Weighted cluster bounds for the periodic Anderson model on the zigzag ladder at n = 1

Spin-½ electrons move on an infinite one-dimensional lattice. Each site i also has a second orbital, labelled i′. The bonds are of two types:
  α (first neighbours): j–(j+1)
  β (second neighbours): j–(j+2)
Each site has four bonds.

  H = −Σ_bonds t T_ij + Σ_sites [U₂ d_i′ + ε′ n_i′ − v T_ii′],

with T_ij = Σ_σ (c†_iσ c_jσ + h.c.), n_i = n_i↑ + n_i↓ and d_i = n_i↑ n_i↓. Here t = 1, U₂ = 4, ε′ = −2 and v = 2. There is n = 1 electron per site, and e is the ground-state energy per site. How well do clusters of 2 to 4 sites, and stars, bound e from below?

Bounds are rounded outwards (lower ones down, upper ones up), and levels are rounded down unless marked “about”. Unless stated otherwise, gaps and percentages come from the printed numbers.

Single bonds. Sharing each site's terms equally among its bonds writes H − μ Σ (n_i + n_i′), with μ = −3, as a sum of two-site operators h.
  α, 1 per cell: h = −T_12 − 0.5(T_11′ + T_22′) + (d_1′ + d_2′) + 0.25(n_1′ + n_2′) + 0.75(n_1 + n_2). With N = 0 to 8 electrons the lowest levels are 0, −0.25√5 ≥ −0.5591, −1.0950, −0.9249, −0.4800, 0.5751, 1.9050, 4.5 − 0.25√5 ≥ 3.9409 and 6.
  β, 1 per cell: the same h as α.
A cell has ⟨Σ (n_i + n_i′)⟩ = 1, so e ≥ −1.095 − 1.095 − 3 = −5.1900.

Stars. Give each site its own terms, with μ = −2.6, and half of each of its bonds. Its neighbours then enter through a single orbital 2, with hopping ½√(Σt²).
  Σt² = 4 × 1², so h = −T_12 − 2 T_11′ + 4 d_1′ + 0.6 n_1′ + 2.6 n_1, with lowest levels 0, −0.9724, −1.6701, −1.3190, −0.1403, 4.5156 and 10.4 for N = 0 to 6.
So e ≥ −1.6701 − 2.6 = −4.2701.

Upper bounds come from trial states. Uncorrelated sites, filled at random so as to minimize just the on-site terms, have energy about −3.2361. A Hartree–Fock state in a quadrupled cell (local spins up to 0.22 per orbital, hardly any net spin) gives e ≤ −3.7750. Matrix-product states of bond dimension 16, 40 and 100 give e ≤ −3.7725, −3.8012 and −3.8178. A gap is the distance from a lower bound to −3.8178, relative to the energy −3.2361 + 3.8178 = 0.5817 gained over the uncorrelated sites.

Anderson's clusters. Averaging a ground state over the lattice's symmetries keeps its energy and gives equivalent terms equal means. So if a cluster operator h has the same total coefficient, for each type of term, as one cell of H − μ Σ (n_i + n_i′), then e − μ = ⟨h⟩, which is at least the lowest level λ of h over all sectors of particle number and Sᶻ. Each bound has its own best μ, and a cluster's means refer to a mixture of the lowest states of h with the right density. The table gives the lower bound on e when each total is shared equally, and when the shares are optimized.
row | sites | shape | bonds | largest sector | equal weights | optimized | gap | seconds
(a) | 0 1 2 | triangle | 2α 1β | 400 | −4.4746 | −4.3908 | 99% | 0.3
(b) | 0 1 2 3 | two triangles | 3α 2β | 4900 | −4.1863 | −4.1564 | 58% | 8

Number the sites as listed, from 1. Row (a) has bonds α 12 23, β 13. In its certificate, at μ = −2.64, h is the sum over rows of the coefficient times the average of the operators.
operators | equal share | mean at equal shares (uncertified) | optimized coefficient, rounded
T_ii′, total −2:
  T_11′, T_33′ | 2/3 | 0.78 | −1.5
  T_22′ | 1/3 | 0.92 | −0.5
d_i′, total 4:
  d_1′, d_3′ | 2/3 | 0.01 | 3.62
  d_2′ | 1/3 | 0.01 | 0.38
n_i′, total 0.64:
  n_1′, n_3′ | 2/3 | 0.28 | 0.33
  n_2′ | 1/3 | 0.71 | 0.31
n_i, total 2.64:
  n_1, n_3 | 2/3 | 0.63 | 2.12
  n_2 | 1/3 | 0.46 | 0.52
The terms that leave no choice add −(T_12 + T_23)/2 − T_13.
With 0, 1, 2, … electrons the lowest levels are about 0.00, −0.89, −1.747, −1.752, −1.742, −1.54, −0.93, 0.17, 1.33, 3.04, 5.11, 7.79, 10.56. The proved minimum gives e ≥ −1.7519 − 2.64 = −4.3919. A separate certificate, not shown, has less rounded coefficients, and its own minimum over all particle numbers gives −4.3908. Equal weights let ⟨n_2′⟩ exceed ⟨n_1′⟩ by 0.43, and the optimum brings both to about 0.43.

Reweighting (a) gains 0.0838, or 13% of its gap at equal weights. By the unrounded bounds of separate runs, reweighting only n_i′ with n_i gives 91% of that gain, only T_ii′ gives 15% and only d_i′ gives under 1%. Reweighting all but n_i′ with n_i gives 17%, all but T_ii′ gives 93% and all but d_i′ gives 96%.

The gap 0.5730 of (a) splits among the terms of H by the difference of their uncertified means:
term | coefficient per site | mean in the bound | in the best trial state | part of the gap
T_ii′ | −2 | 0.815 | 0.888 | −0.146
T_ij on α bonds | −1 | 0.872 | 0.536 | 0.336
T_ij on β bonds | −1 | 1.064 | 0.525 | 0.539
d_i′ | 4 | 0.009 | 0.013 | 0.016
n_i′ | −2 | 0.431 | 0.517 | −0.172

Result: −4.1564 ≤ e ≤ −3.8178, a gap of 58%. The lower bound comes from row (b), by a separate certificate that is not shown. The best mean-field energy found, −3.7750, is too high by 0.0428 to 0.3814.